Magnetization curves of an Ising model on the honeycomb bilayer, with J₁, J₁′, J₂, J₃ and J₄

The infinite honeycomb bilayer consists of the integer points (x, y, z) with z = 0 or 1 and x − y not divisible by 3, with metric R² = x² + xy + y² + z². Each site has a spin σ = ±1, and H = Σ J σᵢσⱼ, counting each pair once, with couplings labelled by symmetry class.

class | R² | example | pairs per site
1 | 1 | (1,0,0) to (0,1,0), Δz = 0 | 3/2
1′ | 1 | (1,0,0) to (1,0,1), Δz = ±1 | 1/2
2 | 2 | (0,1,0) to (1,0,1) | 3/2
3 | 3 | (2,0,0) to (0,1,0) | 3
4 | 4 | (0,1,0) to (2,0,1), Δz = ±1 | 3

Bound the least energy per site E₀ at each magnetization M from 0 to 1, for (J₁, J₁′, J₂, J₃, J₄) = (5, −2, 5, 5, 4), (10, 3, −1, 4, 2) and (4, 3, 3, 1, −1).

With spatial averages M = ⟨σ⟩ and C = ⟨σᵢσⱼ⟩, the energy per site is E = (3/2)J₁C₁ + (1/2)J₁′C₁′ + (3/2)J₂C₂ + 3J₃C₃ + 3J₄C₄. An inequality that holds in every state of a small cluster can be averaged over all the cluster's symmetry images. That makes it a linear constraint on these moments in any configuration, periodic or not. Below, a, b, c, … are the values on a cluster's sites, in order, and brackets give the classes of their pairs. Coexisting domains of two structures attain the chord between their points (M, E). Kanamori's method proves a chord to be E₀ by writing E minus the chord as a sum of nonnegative terms.

For (5, −2, 5, 5, 4), E = (15/2)C₁ − C₁′ + (15/2)C₂ + 15C₃ + 12C₄. A search of periodic cells suggests these structures, with moments (M, C₁, C₁′, C₂, C₃, C₄):
I: σ = −1 only where x + y ≡ 0 mod 2 (8-site cell); (0, −1/3, 1, −1/3, −1/3, −1/3); E = −15
II: σ = −1 only where y ≡ 0 mod 3 (12-site cell); (1/3, 1/9, 1, 1/9, −1/3, −1/3); E = −25/3
III: σ = −1 only at (0,1,0), (2,1,0), (0,1,1), (2,1,1), with periods (2,2,0), (−2,4,0) (16-site cell); (1/2, 0, 1, 0, 0, 0); E = −1
IV: σ = +1 everywhere; (1, 1, 1, 1, 1, 1); E = 41

On the triangle a (1,−1,0), b (0,1,0), c (2,0,1) [ab in class 3; ac, bc in 4], ⟨(a+b+c)²⟩ = 3 + 2C₃ + 4C₄ ≥ 1, as the sum is odd, so L₁ = 1 + C₃ + 2C₄ ≥ 0.
On the equilateral triangle a (1,−1,0), b (2,0,0), c (0,1,0) [all pairs in class 3], (a+b+c)² ≥ 1 gives L₂ = 1 + 3C₃ ≥ 0.
On the tetrahedron a (1,−1,0), b (2,0,0), c (0,1,0), d (1,0,1) [ad, bd, cd in 2; ab, ac, bc in 3], ⟨(a+b+c+d−1)²⟩ = 5 − 8M + 6C₂ + 6C₃ ≥ 1, so L₃ = 2 − 4M + 3C₂ + 3C₃ ≥ 0.
On the tetrahedron a (1,−1,0), b (1,0,0), c (0,1,0), d (2,0,1) [ab, bc in 1; bd in 2; ac in 3; ad, cd in 4], ⟨(a+b+c+d−1)²⟩ = 5 − 8M + 4C₁ + 2C₂ + 2C₃ + 4C₄ ≥ 1, so L₄ = 2 − 4M + 2C₁ + C₂ + C₃ + 2C₄ ≥ 0.
Chord I–II is exact, as E − (20M − 15) = (9/4)L₁ + (7/4)L₂ + (5/4)L₃ + (15/4)L₄ + (1 − C₁′) ≥ 0.
On (0,1,0), (2,0,1) [in class 4], L₅ = ⟨(1−a)(1−b)⟩ = 1 − 2M + C₄ ≥ 0.
On (2,0,0), (0,1,0) [in class 3], L₆ = ⟨(1−a)(1−b)⟩ = 1 − 2M + C₃ ≥ 0.
Chord II–III is exact, as E − (44M − 23) = (5/4)L₃ + (15/4)L₄ + (9/2)L₅ + (15/2)L₆ + (1 − C₁′) ≥ 0.
On (0,1,0), (1,0,1) [in class 2], L₇ = ⟨(1−a)(1−b)⟩ = 1 − 2M + C₂ ≥ 0.
On (1,0,0), (0,1,0) [in class 1], L₈ = ⟨(1−a)(1−b)⟩ = 1 − 2M + C₁ ≥ 0.
Chord III–IV is exact, as E − (84M − 43) = 12L₅ + 15L₆ + (15/2)L₇ + (15/2)L₈ + (1 − C₁′) ≥ 0.

So in a field, with energy E − hM, M = 0 for 0 < h < 20, M = 1/3 for 20 < h < 44, M = 1/2 for 44 < h < 84 and M = 1 for h > 84. A linear program at fixed M also bounds E₀, starting from the range that the one-site moment leaves each term alone (Fréchet's inequalities). The table gives its bound at the M of I, II and III as larger clusters are admitted, and the worst gap there, relative to the 15 by which I beats a random arrangement with the same M, which has E = 0.

M | 0 | 1/3 | 1/2 | gap
each term alone (Fréchet) | −43 | −15 | −1 | 187%
plus L on ≤ 3 sites | −25 | −15 | −1 | 67%
plus L on ≤ 4 sites | −15 | −25/3 | −1 | 0

For (10, 3, −1, 4, 2), E = 15C₁ + (3/2)C₁′ − (3/2)C₂ + 12C₃ + 6C₄. The candidates are:
V: σ = −1 only where x − y + z ≡ 2 mod 3 (4-site cell); (0, −1, −1, 1, 1, −1); E = −12
VI: σ = −1 only where 2x − 5y − 6z ≡ 1, 2, 5, 13, 16, 17 mod 24 (32-site cell); (1/4, −1/2, −1/2, 1/2, 1/6, −1/6); E = −8
VII: σ = −1 only at (0,−1,0), (2,0,0), (0,1,0), (1,3,0), (−1,0,1), (1,0,1), (0,2,1), (0,4,1), with periods (3,−3,0), (3,3,0) (24-site cell); (1/3, −1/3, −1/3, 5/9, 1/9, −1/9); E = −17/3
III: M = 1/2, E = 3/2
VIII: σ = −1 only at (0,1,0), (0,2,1), with periods (3,0,0), (0,3,0) (12-site cell); (2/3, 1/3, 1/3, 5/9, 1/3, 1/3); E = 32/3
IV: M = 1, E = 33

On the square a (1,0,0), b (0,1,0), c (1,0,1), d (0,1,1) [ab, cd in 1; ac, bd in 1′; ad, bc in 2], ⟨(a+b+c+d−1)²⟩ = 5 − 8M + 4C₁ + 4C₁′ + 4C₂ ≥ 1, so L₉ = 1 − 2M + C₁ + C₁′ + C₂ ≥ 0.
On a (1,−1,0), b (1,0,0), c (2,0,0), d (0,1,0), e (1,0,1) [ab, bc, bd in 1; be in 1′; ae, ce, de in 2; ac, ad, cd in 3], ⟨(a+b+c+d−e)²⟩ = 5 + 6C₁ − 2C₁′ − 6C₂ + 6C₃ ≥ 1, so L₁₀ = 2 + 3C₁ − C₁′ − 3C₂ + 3C₃ ≥ 0.
On the sites of L₁₀, ⟨(a+2b+c+d−e−1)²⟩ = 9 − 8M + 12C₁ − 4C₁′ − 6C₂ + 6C₃ ≥ 1, so L₁₁ = 4 − 4M + 6C₁ − 2C₁′ − 3C₂ + 3C₃ ≥ 0.
On a (1,−1,0), b (1,0,0), c (2,0,0), d (0,1,0), e (2,0,1), f (0,1,1) [ab, bc, bd in 1; ce, df in 1′; be, bf in 2; ac, ad, cd, ef in 3; ae, af, cf, de in 4], ⟨(a+b+c+d+e+f−1)²⟩ = 7 − 12M + 6C₁ + 4C₁′ + 4C₂ + 8C₃ + 8C₄ ≥ 1, so L₁₂ = 3 − 6M + 3C₁ + 2C₁′ + 2C₂ + 4C₃ + 4C₄ ≥ 0.
Chord V–VI is exact, as E − (16M − 12) = (3/2)L₉ + L₁₀ + L₁₁ + (3/2)L₁₂ ≥ 0.
On the centred triangle a (1,−1,0), b (1,0,0), c (2,0,0), d (0,1,0) [ab, bc, bd in 1; ac, ad, cd in 3], ⟨(a+b+c+d−1)²⟩ = 5 − 8M + 6C₁ + 6C₃ ≥ 1, so L₁₃ = 2 − 4M + 3C₁ + 3C₃ ≥ 0.
On a (1,−1,0), b (1,0,0), c (2,0,0), d (0,1,0), e (1,−1,1), f (2,0,1), g (0,1,1) [ab, bc, bd in 1; ae, cf, dg in 1′; be, bf, bg in 2; ac, ad, cd, ef, eg, fg in 3; af, ag, ce, cg, de, df in 4], ⟨(a+b+c+d+e+f+g−2)²⟩ = 11 − 28M + 6C₁ + 6C₁′ + 6C₂ + 12C₃ + 12C₄ ≥ 1, so L₁₄ = 5 − 14M + 3C₁ + 3C₁′ + 3C₂ + 6C₃ + 6C₄ ≥ 0.
Chord VI–VII is exact, as E − (28M − 15) = 6L₈ + (3/2)L₁₀ + (1/2)L₁₃ + L₁₄ ≥ 0.
On the sites of L₁₀, ⟨(a+b+c+d−e−2)²⟩ = 9 − 12M + 6C₁ − 2C₁′ − 6C₂ + 6C₃ ≥ 1, so L₁₅ = 4 − 6M + 3C₁ − C₁′ − 3C₂ + 3C₃ ≥ 0.
On a (1,−1,0), b (1,0,0), c (2,0,0), d (0,1,0), e (1,−1,1), f (1,0,1), g (2,0,1), k (0,1,1), add these lines, whose means follow the arrows:
  −2(b + f) − 4(a + c + d + e + g + k) → −28M
  ab + bc + bd + ef + fg + fk → 6C₁
  ae + cg + dk − bf → 2C₁′
  ac + ad + cd + eg + ek + gk → 6C₃
  ag + ak + ce + ck + de + dg → 6C₄
Over 2⁸ states the least sum is −12, so L₁₆ = 6 − 14M + 3C₁ + C₁′ + 3C₃ + 3C₄ ≥ 0.
Chord VII–III is exact, as E − (43M − 20) = 3L₈ + (3/2)L₁₃ + (1/2)L₁₅ + 2L₁₆ ≥ 0.
Chord III–VIII is exact, as E − (55M − 26) = (9/2)L₆ + (15/2)L₈ + (1/2)L₁₅ + 2L₁₆ ≥ 0.
On (1,0,0), (1,0,1) [in class 1′], L₁₇ = ⟨(1−a)(1−b)⟩ = 1 − 2M + C₁′ ≥ 0.
Chord VIII–IV is exact, as E − (67M − 34) = 6L₅ + (21/2)L₆ + (27/2)L₈ + (1/2)L₁₅ + 2L₁₇ ≥ 0.
So M = 0 for 0 < h < 16, M = 1/4 for 16 < h < 28, M = 1/3 for 28 < h < 43, M = 1/2 for 43 < h < 55, M = 2/3 for 55 < h < 67 and M = 1 for h > 67. At M = 0 the linear program's bound, with Fréchet's inequalities always kept, drops from −12 to −13 without L₉, −13 without L₁₀, −25/2 without L₁₁ and −93/7 without L₁₂. No other single L matters there.

For (4, 3, 3, 1, −1), E = 6C₁ + (3/2)C₁′ + (9/2)C₂ + 3C₃ − 3C₄. The candidates are:
IX: σ = −1 only where x − y ≡ 2 mod 3 (4-site cell); (0, −1, 1, −1, 1, 1); E = −9
X: σ = −1 only at (1,0,0), (2,1,0), (1,0,1), (0,2,1), with periods (3,0,0), (0,3,0) (12-site cell); (1/3, −1/3, 1/3, −1/3, 1/3, 2/3); E = −4
XI: σ = −1 only where x − y + 3z ≡ 1 mod 6 (8-site cell); (1/2, 0, 0, 0, 1/3, 2/3); E = −1
XII: σ = −1 only at (1,0,0), (2,1,1), with periods (3,0,0), (0,3,0) (12-site cell); (2/3, 1/3, 1/3, 1/3, 1/3, 2/3); E = 3
IV: M = 1, E = 12

On the sites of L₁, (a+b−c)² ≥ 1 gives L₁₈ = 1 + C₃ − 2C₄ ≥ 0.
On the tetrahedron a (1,0,0), b (2,0,0), c (0,1,0), d (1,0,1) [ab, ac in 1; ad in 1′; bd, cd in 2; bc in 3], ⟨(a+b+c+d−1)²⟩ = 5 − 8M + 4C₁ + 2C₁′ + 4C₂ + 2C₃ ≥ 1, so L₁₉ = 2 − 4M + 2C₁ + C₁′ + 2C₂ + C₃ ≥ 0.
Chord IX–X is exact, as E − (15M − 9) = (3/2)L₇ + 3L₈ + (3/2)L₁₈ + (3/2)L₁₉ ≥ 0.
On the sites of L₁₀, ⟨(a+b+c+d+e−2)²⟩ = 9 − 20M + 6C₁ + 2C₁′ + 6C₂ + 6C₃ ≥ 1, so L₂₀ = 4 − 10M + 3C₁ + C₁′ + 3C₂ + 3C₃ ≥ 0.
Chord X–XI is exact, as E − (18M − 10) = 2L₇ + (7/2)L₈ + L₉ + (3/2)L₁₈ + (1/2)L₂₀ ≥ 0.
On a (1,0,0), b (2,0,0), c (0,1,0), d (2,1,0), e (0,2,0), f (1,0,1), g (2,0,1), k (0,1,1), l (2,1,1), m (0,2,1), add:
  −4(d + e + l + m) − 8(a + f) − 10(b + c + g + k) → −72M
  2(ab + ac + bd + ce + fg + fk + gl + km) → 16C₁
  2(bg + ck) → 4C₁′
  2(ag + ak + bf + bl + cf + cm + dg + ek) → 16C₂
  2(ad + ae + bc + fl + fm + gk) + de + lm → 14C₃
  2(bk + cg) − (al + am + df + ef) − 2(dm + el) → −4C₄
Over 2¹⁰ states the least sum is −34, so L₂₁ = 17 − 36M + 8C₁ + 2C₁′ + 8C₂ + 7C₃ − 2C₄ ≥ 0.
Chord XI–XII is exact, as E − (24M − 13) = (5/2)L₇ + 4L₈ + L₁₇ + (5/4)L₁₈ + (1/4)L₂₁ ≥ 0.
Chord XII–IV is exact, as E − (27M − 15) = (3/2)L₆ + (9/2)L₇ + 6L₈ + (3/2)L₁₇ + (3/2)L₁₈ ≥ 0.
So M = 0 for 0 < h < 15, M = 1/3 for 15 < h < 18, M = 1/2 for 18 < h < 24, M = 2/3 for 24 < h < 27 and M = 1 for h > 27. At M = 0 the linear program's bound drops from −9 to −28/3 without L₁₈ and −10 without L₁₉. No other single L matters there.

The searches whose results were kept took 0.6 s.